Elementary eigenfunctions of an electron and the charges 4 and −3 at E = −1/2

An electron in ℝ³ has H = −½Δ − 4/r_A + 3/r_B in atomic units, with A and B fixed R apart. In ξ = (r_A+r_B)/R and η = (r_B−r_A)/R, some eigenfunctions are an exponential times a polynomial. At which distances does that happen for axial angular momentum 0 and energy −1/2? Which levels are these, and what bounds follow at other R?

Bounds are rounded outwards (lower ones down, upper ones up). Slacks come from the printed bounds.

Put p = (1/2)R and ψ = f(ξ)g(η). Then 2r_Ar_B(H + 1/2) acts on fg as X + Y, where
X = −(ξ²−1)∂² − 2ξ∂ + p²(ξ²−1) − 2pξ and Y = −(1−η²)∂² + 2η∂ + p²(1−η²) − 14pη,
the last coefficients being R times the charges' sum 1 and difference 7. A solution needs Xf = αf and Yg = −αg. With s = ξ − 1, X acts as follows on the powers of s that multiply e^(−ps):
1 → 0.
So it keeps polynomials of degree 0. In w = −η − 1, −Y has the same form, and keeps those of degree 6:
1 → −12p − 12pw,
w → −2 + (−8p − 2)w − 10pw²,
w² → −8w + (−4p − 6)w² − 8pw³,
w³ → −18w² − 12w³ − 6pw⁴,
w⁴ → −32w³ + (4p − 20)w⁴ − 4pw⁵,
w⁵ → −50w⁴ + (8p − 30)w⁵ − 2pw⁶,
w⁶ → −72w⁵ + (12p − 42)w⁶.

The constant forces α = 0. The leading minors of minus the 7×7 tridiagonal matrix are
12p,
96p²,
384p³ − 384p²,
−9216p³ − 4608p²,
−36864p⁴ − 92160p³ − 92160p²,
294912p⁵ + 1474560p⁴ − 1105920p³ − 2764800p²,
−3538944p⁶ + 88473600p⁴ − 116121600p².
The last vanishes, for p ≠ 0, exactly when 16p⁴ − 400p² + 525 = 0. That has 2 positive roots. The zeros of f on ξ > 1 and of g on |η| < 1 then say which level it is, by Sturm's theorem, and it is named after its united-atom limit.

p ≈ 1.179, R₀ in [2.3577, 2.3578], α = 0: f ≈ e^(−pξ) has no node and g ≈ (η+7.58)(η+4.89)(η+3.10)(η+1.89)(η+1.18)(η−0.83)e^(pη) has one node, so this is 2pσ.
p ≈ 4.859, R₀ in [9.718, 9.7181], α = 0: f ≈ e^(−pξ) has no node and g ≈ (η+2.18)(η+1.58)(η+1.23)(η+1.04)(η−0.75)(η−0.96)e^(pη) has 2 nodes, so this is 3dσ.

By the virial theorem the product RE falls along a level as R grows. So (−1/2)R₀/R is a lower bound at every R < R₀, and an upper bound at every R > R₀. Here it is beside enclosures from long Laguerre and Legendre series with proved tails, the slack being its distance from their nearer end:
level | R | bound | enclosure | slack/(−E)
2pσ | 2.2 | E ≥ −0.5359 | [−0.4193, −0.4192] | 28%
2pσ | 2.5 | E ≤ −0.4715 | [−0.5720, −0.5719] | 18%
3dσ | 9 | E ≥ −0.5399 | [−0.4627, −0.4626] | 17%
3dσ | 10 | E ≤ −0.4859 | [−0.5131, −0.5130] | 5.3%